Consistent marginals for a spin-½ chain with XZ, ZX and X terms

Each site n ∈ ℤ has a spin ½, with Pauli matrices Xₙ, Yₙ, Zₙ, and

H = Σₙ [XₙZₙ₊₁ + ZₙXₙ₊₁ − 0.25 Xₙ].

Bound the ground-state energy per site, e, by requiring a cluster's density matrix to look translation invariant.

Gaps and percentages come from the printed, rounded numbers, unless stated otherwise.

On sites 1, 2, 3, sharing each term equally among its copies gives

K = (1/2) (X₁Z₂ + X₂Z₃ + Z₁X₂ + Z₂X₃) − (1/12) (X₁ + X₂ + X₃),

whose translates add up to H. The lowest of the 8 levels of K is −1.5468. The lowest is a root of 576λ³ + 144λ² − 1156λ − 1. So e ≥ −1.5468 (bounds are verified and rounded outwards). Averaged over translations, the true state has the same reduced density matrix (marginal) on sites 1, 2 and on 2, 3, and minimizing ⟨K⟩ under that condition raises the bound to −1.4729. To see what matters, each row below requires one more operator to have the same mean on all its copies in the cluster. Each was picked for its gain and simplicity, from up to 13 tried at that step.

operator | copies' means in the previous optimal density matrix | e ≥ | part of the full gain so far
Xₙ | 0.72, 0.24, 0.72 | −1.5283 | 25%
Zₙ | −0.60, −0.37, −0.60 | −1.4729 | 100%

The multipliers of these conditions add terms that cancel between translates. Rounded, they give the certificate

K′ = 0.5 X₁Z₂ + 0.5 X₂Z₃ + 0.5 Z₁X₂ + 0.5 Z₂X₃ + 0.1 X₁ − 0.45 X₂ + 0.1 X₃ − 0.15 Z₁ + 0.3 Z₂ − 0.15 Z₃.

The lowest of the 8 levels of K′ is −1.4748. So e ≥ −1.4748. The last row's −1.4729 uses the multipliers before rounding, in a separate certificate.

On sites 1…4, equal shares give −1.5372, and equal marginals on 1, 2, 3 and on 2, 3, 4 give −1.4648.

operator | copies' means in the previous optimal density matrix | e ≥ | part of the full gain so far | lost if only this row is dropped (from unrounded values)
YₙYₙ₊₁ | 0.71, 0.22, 0.71 | −1.4883 | 68% | 93%
Xₙ | 0.54, 0.42, 0.42, 0.54 | −1.4800 | 79% | 30%
Zₙ | −0.53, −0.38, −0.38, −0.53 | −1.4650 | 99.7% | 21%

Rounded, the multipliers of these conditions give

K″ = 0.34 X₁Z₂ + 0.32 X₂Z₃ + 0.34 X₃Z₄ + 0.34 Z₁X₂ + 0.32 Z₂X₃ + 0.34 Z₃X₄ + 0.04 X₁ − 0.165 X₂ − 0.165 X₃ + 0.04 X₄ + 0.12 Y₁Y₂ − 0.24 Y₂Y₃ + 0.12 Y₃Y₄ − 0.1 Z₁ + 0.1 Z₂ + 0.1 Z₃ − 0.1 Z₄.

The lowest of the 16 levels of K″ is −1.4654. So e ≥ −1.4654. The last row's −1.4650 uses the multipliers before rounding, and the full −1.4648 uses all the conditions, in separate certificates.

Matrix-product states of bond dimension χ give e ≤ −1.391 (χ = 2), −1.3981 (χ = 4) and −1.3982 (χ = 8 to 32). The best product state found has −1.1805, so the correlation energy is about 0.2177. The table's three lower bounds impose no condition, equal means for the terms of H, and equal marginals. The gap from the third to −1.3982 is given relative to the correlation energy.

cluster | states | no condition | terms of H | marginals | gap | time
1, 2 | 4 | −2.016 | −2.016 | −2.016 | 284% | 0.01 s
1, 2, 3 | 8 | −1.5468 | −1.526 | −1.4729 | 34% | 0.01 s
1…4 | 16 | −1.5372 | −1.468 | −1.4648 | 31% | 0.02 s
1…5 | 32 | −1.482 | −1.433 | −1.415 | 7.7% | 0.03 s
1…6 | 64 | −1.469 | −1.417 | −1.412 | 6.3% | 0.1 s
1…7 | 128 | −1.455 | −1.410 | −1.4032 | 2.3% | 2 s

Hence −1.4032 ≤ e ≤ −1.3982. The lower bound comes from the marginals on sites 1…7, by a separate certificate that is not printed. On sites 1…7, operators outside H close 58% of the gap left at −1.410.

uncertified mean | optimum on 3 spins | on 7 | trial state
XₙZₙ₊₁ | −0.684 | −0.633 | −0.627
ZₙXₙ₊₁ | −0.684 | −0.633 | −0.627
Xₙ | 0.421 | 0.552 | 0.575
Zₙ | −0.392 | −0.524 | −0.538

The optimum has entropy 0.66 bits on sites 1, 2, 3 but 0.88 on 1, 2, a drop that no translation-invariant state can have. On 1…7 the drop is 0.53 bits.

With coefficient g on O = Xₙ, equal marginals within sites 1…6 and freshly optimized trial states with χ ≤ 16 give:

g | e ≥ | e ≤ | product state | gap | ⟨O⟩ at the optimum | in the trial state
−0.125 | −1.358 | −1.329 | −1.089 | 12% | 0.348 | 0.517
−0.25 | −1.412 | −1.3982 | −1.1805 | 6.3% | 0.506 | 0.575
−0.375 | −1.4803 | −1.4725 | −1.2734 | 3.9% | 0.580 | 0.613
−0.5 | −1.5558 | −1.5511 | −1.3679 | 2.6% | 0.625 | 0.643
−0.75 | −1.7199 | −1.7178 | −1.5614 | 1.3% | 0.683 | 0.689